Where the heavier nuclei go in HeH₄⁵⁺ as a piece of the face-centred cubic lattice

Sites 1–5 are fixed at (0,1,1), (1,0,1), (2,0,0), (2,1,1) and (3,2,1), in units of 1.1/√2. Arrangement I has He on 1; II has He on 2; III has He on 3; IV has He on 4; V has He on 5. The other sites hold protons. An electron in ℝ³ has H = −½Δ − Σ Zᵢ/rᵢ in atomic units, Zᵢ being the 5 charges and rᵢ its distances to them. How do I, II, III, IV and V rank by the ground energy E, and by E + U with the nuclear repulsion U?

Bounds are rounded outwards (lower ones down, upper ones up). Differences and the percentage come from the printed bounds.

First, each one's point group, its repulsion, and the upper bound from an atomic orbital exp(−Zᵢrᵢ) on the best site:
I (C₁): U = 6/1.1 + 2/√2.42 + 3/√3.63 + 1/2.2 + 2/√6.05 is in [9.58244, 9.58245]. Site 1 feels the potential 1/1.1 + 1/1.56 + 1/1.91 + 1/2.46 ≈ 2.48, and gives E ≤ −4.44.
II (C₁): U = 8/1.1 + 1/√2.42 + 2/√3.63 + 2/2.2 + 1/√6.05 is in [10.28092, 10.28093]. Site 2 feels the potential 3/1.1 + 1/2.2 ≈ 3.18, and gives E ≤ −5.07.
III (C₁): U = 7/1.1 + 1/√2.42 + 4/√3.63 + 1/2.2 + 1/√6.05 is in [9.96701, 9.96702]. Site 3 feels the potential 2/1.1 + 2/1.91 ≈ 2.87, and gives E ≤ −4.79.
IV (C₁): U = 8/1.1 + 2/√2.42 + 2/√3.63 + 1/2.2 + 1/√6.05 is in [10.46920, 10.46921]. Site 4 feels the potential 3/1.1 + 1/1.56 ≈ 3.37, and gives E ≤ −5.25.
V (C₁): U = 6/1.1 + 1/√2.42 + 3/√3.63 + 2/2.2 + 2/√6.05 is in [9.39416, 9.39417]. Site 5 feels the potential 1/1.1 + 1/1.91 + 1/2.2 + 1/2.46 ≈ 2.29, and gives E ≤ −4.25.

By Lieb's monotonicity theorem, E can't fall if none of the 10 distances shrinks. No matching of equal nuclei does that for any two of I, II, III, IV and V.

Write E = −k²/2. Relative to −½Δ + k²/2, each k/rᵢ has the eigenvalue 1/n on the nth shell of Sturmians (hydrogen orbitals with exponent k) about its site. Raising these to 1/(N+1) past shell N can only strengthen the attraction, and dropping them only weaken it, so finite matrices enclose E (Birman–Schwinger). The table has these enclosures, and how many of the 10 pairs they order.
N | I | II | III | IV | V | by E | by E+U | time
2 | [−5.76, −3.61] | [−6.01, −4.03] | [−5.91, −3.87] | [−6.02, −4.06] | [−5.73, −3.42] | 0 | 0 | 0.2 s
4 | [−4.95, −4.62] | [−5.42, −5.07] | [−5.24, −4.92] | [−5.49, −5.23] | [−4.80, −4.48] | 5 | 2 | 0.3 s
6 | [−4.869, −4.774] | [−5.342, −5.247] | [−5.166, −5.077] | [−5.433, −5.360] | [−4.712, −4.620] | 10 | 8 | 1.4 s
9 | [−4.845, −4.812] | [−5.320, −5.288] | [−5.145, −5.114] | [−5.415, −5.389] | [−4.687, −4.654] | 10 | 9 | 12 s

N = 9 leaves open I/V in E + U. The ground state is invariant under its point group, and the same shells give a floor ρ under the second invariant level. So an invariant Gaussian trial function with variance σ² has Temple's E ≥ ⟨H⟩ − σ²/(ρ − ⟨H⟩).
I: 565 functions (27 s) give E ≤ ⟨H⟩ ≤ −4.832452 and σ² ≤ 0.000132; with ρ = −3.82, E(I) ≥ −4.832452 − 0.000132/1.012452 ≥ −4.83259.
V: 565 functions (28 s) give E ≤ ⟨H⟩ ≤ −4.674187 and σ² ≤ 0.000126; with ρ = −3.88, E(V) ≥ −4.674187 − 0.000126/0.794187 ≥ −4.67435.

With the best bounds above, the differences in E are II − IV in [0.069, 0.127], III − II in [0.143, 0.206], I − III in [0.281, 0.313] and V − I in [0.15810, 0.15841]. So IV < II < III < I < V. The widest enclosure is 4.5% of the least difference between IV and V, 0.71465. The differences in E + U are I − V in [0.02986, 0.03019], III − I in [0.072, 0.104], II − III in [0.107, 0.171] and IV − II in [0.061, 0.120]. So V < I < III < II < IV.